The Lipkin–Meshkov–Glick model with 8 fermions: bounds from sums of squares

Eight fermions occupy two 8-fold levels a distance 10 apart, in the multiplet of largest quasi-spin. They have the pair-scattering term −(S₊² + S₋²)/2, an exchange term −0.5 (S_x² + S_y²) and a one-body mixing −2 S_x. On the 9 states of S = 4, with [S_x, S_y] = iS_z,
H = −1.5 S_x² + 0.5 S_y² − 2 S_x + 10 S_z.
Bound the lowest eigenvalue E.

Bounds are rounded outwards (lower ones down, upper ones up). Gaps and percentages come from the printed numbers, unless stated otherwise.

A coherent state along the unit vector n has ⟨S_x²⟩ = 14 n_x² + 2, so ⟨H⟩ = −21 n_x² + 7 n_y² − 8 n_x + 40 n_z − 2. At n = (0.67, 0, −√0.5511), E ≤ −46.481. At the unrounded minimum the curvatures of ⟨H⟩/S are 7.705 and 16.98, so harmonic fluctuations would lower its −46.4814 by (√16.98 − √7.705)²/4, to −46.9336 (uncertified). With m the projection on the unrounded best n, the states m = 3 and 2 lie 12.3 and 23.7 above m = 4, and |⟨4|H|2⟩| ≈ 3.51. Mixing m ≥ 2 gives E ≤ −47.0027 and m ≥ 0 gives E ≤ −47.0917.

Berezin–Lieb. H is an integral over coherent-state projectors, which resolve the identity, of a function found by S_x → 5 n_x and S_x² → 5·5.5 n_x² − 2.5. So E is at least that function's minimum on the sphere. The function is −41.25 n_x² + 13.75 n_y² − 10 n_x + 50 n_z + 2.5. Adding 47.025 (n² − 1) and completing squares, E ≥ 2.5 − 47.025 − 5²/5.775 − 25²/47.025 ≥ −62.145.

Real squares. Adding 1.79 times the Casimir S_x² + S_y² + S_z² = 20 gives H + 35.8 = 0.29 S_x² + 2.29 S_y² + 1.79 S_z² − 2 S_x + 10 S_z. Completing each square, E ≥ −35.8 − 1²/0.29 − 5²/1.79 ≥ −53.215. Equality would need the sharp values S_x ≈ 3.45, S_y = 0 and S_z ≈ −2.79, against ΔS_y ΔS_z ≥ |⟨S_x⟩|/2 ≈ 1.725.

Complex squares are positive too, and bring in the commutators:
A = 0.06 S_x − 0.09 iS_y − 0.135, A†A = 0.0036 S_x² + 0.0081 S_y² − 0.0162 S_x + 0.0054 S_z + 0.018225,
B = 1.56 S_z − 1.73 iS_y + 4.955, B†B = 2.9929 S_y² + 2.4336 S_z² − 2.6988 S_x + 15.4596 S_z + 24.552025.
With 1.56 times the Casimir,
H + 31.2 = 0.06 S_x² + 2.06 S_y² + 1.56 S_z² − 2 S_x + 10 S_z = A†A/0.06 + B†B/1.56 + r S_y² − 0.135²/0.06 − 4.955²/1.56,
where r = 2.06 − 0.09²/0.06 − 1.73²/1.56 ≈ 0.0065 > 0. So E ≥ −31.2 − 0.135²/0.06 − 4.955²/1.56 ≥ −47.243.

Diagonalization gives E ≤ −47.115168, which is about 0.634 below the best coherent state's −46.4814. Gaps are shares of that 0.634. The ground state's unrounded moments give ⟨A†A/0.06⟩ ≈ 0.017, ⟨B†B/1.56⟩ ≈ 0.10 and ⟨r S_y²⟩ ≈ 0.0078. The harmonic estimate is too high by 29%. The best sums of squares of polynomials of degree d in the spin give these bounds, beside the (uncertified) moments of their dual solutions. Each row has its own certificate, which isn't printed, so d = 1 can beat the rounded squares above.
d | operators | E ≥ | gap | ⟨S_x²⟩ | ⟨S_y²⟩ | ⟨S_z²⟩ | ⟨S_x⟩ | ⟨S_z⟩ | time
1 | 4 | −47.235410 | 19% | 7.63 | 1.03 | 11.35 | 2.27 | −3.18 | 20 ms
2 | 9 | −47.115465 | 0.047% | 8.01 | 1.20 | 10.79 | 2.41 | −3.09 | 50 ms
3 | 16 | −47.115169 | 0.00016% | 8.01 | 1.20 | 10.79 | 2.41 | −3.09 | 0.1 s
exact | – | −47.115169 | – | 8.01 | 1.20 | 10.79 | 2.41 | −3.09 | –

For other spins, with the linear terms multiplied by S/4, the energy, that scale and each method's gap are below. The row S = 4 uses the figures above, and the others unrounded ones.
S | E ≤ | scale | Berezin–Lieb | real squares | d = 1 | d = 2
2 | −12.205 | 0.385 | 2154% | 745% | 183% | ≤0.01%
4 | −47.115 | 0.634 | 2371% | 962% | 19% | 0.047%
8 | −185.799 | 1.03 | 2763% | 1225% | 5.0% | 0.019%
16 | −739.006 | 1.86 | 2996% | 1389% | 2.2% | ≤0.01%